Quantum Max Cut on a graph with 9 vertices and 14 edges

On 9 qubits, hᵢⱼ = (1 − SWAPᵢⱼ)/2 projects on a singlet. Bound the top eigenvalue λ of Σ hᵢⱼ over the 14 edges 1–2, 1–9, 2–3, 2–4, 3–4, 3–8, 4–5, 4–8, 5–6, 6–7, 6–9, 7–8, 7–9, 8–9.

Bounds are rounded outwards (lower ones down, upper ones up). Percentages come from the printed bounds, and the share of λ that the matching achieves is rounded down.

Any state's score bounds λ from below. A maximum cut, {1,4,6,8} | {2,3,5,7,9}, misses 2–3, 4–8, 7–9, and scores 11/2 as a product state. Singlets on the matching 1–9, 3–8, 4–5, 6–7 leave 1/4 on the other edges, and score 4 + 10/4 = 6.5.

From above, a star of d edges has Σh ≤ (d+1)/2, so the positive parts of 2⟨h⟩ − 1 form a fractional matching. Its dual, yᵢ + yⱼ ≥ 1 with y = 1/2 on every vertex, gives λ ≤ (14 + 4.5)/2 = 9.25.

Squares of Hermitian operators are nonnegative, and expand by h² = h and {hᵢⱼ, hᵢₖ} = (hᵢⱼ + hᵢₖ − hⱼₖ)/2. Images are under (1 5)(2 6)(3 7)(4 9).
  (4 − 2h₁₂ − 3h₁₉)² = 16 − 9h₁₂ − 12h₁₉ − 3h₂₉, weight 10, 2 images
  (2 − (h₁₂ + h₂₃ + h₂₄))² = 4 − 2(h₁₂ + h₂₃ + h₂₄) − 0.5(h₁₃ + h₁₄ + h₃₄), weight 15, 2 images
  (5 − 2(h₃₈ + h₄₈ + h₇₈ + h₈₉))² = 25 − 10(h₃₈ + h₄₈ + h₇₈ + h₈₉) − 2(h₃₄ + h₃₇ + h₃₉ + h₄₇ + h₄₉ + h₇₉), weight 12
  (3 − 2(h₂₃ + h₂₄ + h₃₄))² = 9 − 6(h₂₃ + h₂₄ + h₃₄), weight 15, 2 images
The weighted sum is ≥ 0, with constant 2×10×16 + 2×15×4 + 12×25 + 2×15×9 = 1010. Dropping non-edges, each coefficient of −h should reach 120:
  1–2, 5–6: 10×9 + 15×2 = 120
  1–9, 4–5: 10×12 = 120
  2–3, 6–7: 15×2 + 15×6 = 120
  2–4, 6–9: 15×2 + 15×6 = 120
  3–4, 7–9: 15×0.5 + 12×2 + 15×6 = 121.5
  3–8, 7–8: 12×10 = 120
  4–8, 8–9: 12×10 = 120
So λ ≤ 1010/120 < 8.4167.

Diagonalization certifies 7.50086 ≤ λ ≤ 7.50087. Measured from the lower end, the stars are 23% off and these squares 12%. At level k of a hierarchy, a semidefinite program finds the best sum of squares of degree-k polynomials in Paulis or swaps:
  Pauli level 1 (20 moments): λ ≤ 10.0098, 33% off
  swap level 1 (218 moments): λ ≤ 7.8192, 4.2% off
  Pauli level 2 (218 moments, 0.1 s): λ ≤ 7.6317, 1.7% off
  swap level 1 plus products of two edges (678 moments, 0.6 s): λ ≤ 7.50087, <0.001% off

Uncertified ⟨h⟩ at swap level 1 (in brackets, the top eigenstate), for one edge of each symmetry class: 0.66 (0.70) on 1–2, 0.73 (0.68) on 1–9, 0.57 (0.40) on 2–3, 0.57 (0.68) on 2–4, 0.32 (0.26) on 3–4, 0.67 (0.71) on 3–8, 0.39 (0.34) on 4–8. The relaxation puts 12.197 on the 36 pairs within {1…9}, where a total spin ≥ 1/2 allows (9 − 1)(9 + 3)/8 = 12. That constraint alone gives 7.7792, closing 13% of the gap.

Total spin 9/2 scores 0. For each lower total spin S, the top eigenvalue, and its bound from swap level 1 with ⟨hS²⟩ = S(S+1)⟨h⟩ imposed:
  S = 7/2, irrep [8,1], dimension 9 − 1 = 8: x/2 ≈ 2.882, where x⁴ − 16x³ + 92x² − 223x + 189 = 0; bound 2.904
  S = 5/2, irrep [7,2], dimension 36 − 9 = 27: 5.172; bound 5.318
  S = 3/2, irrep [6,3], dimension 84 − 36 = 48: 6.702; bound 6.923
  S = 1/2, irrep [5,4], dimension 126 − 84 = 42: 7.501; bound 7.749
Only S = 1/2 has a bound reaching λ.

By the printed squares alone, the matching achieves 6.5/8.4167 ≥ 77.2% of λ.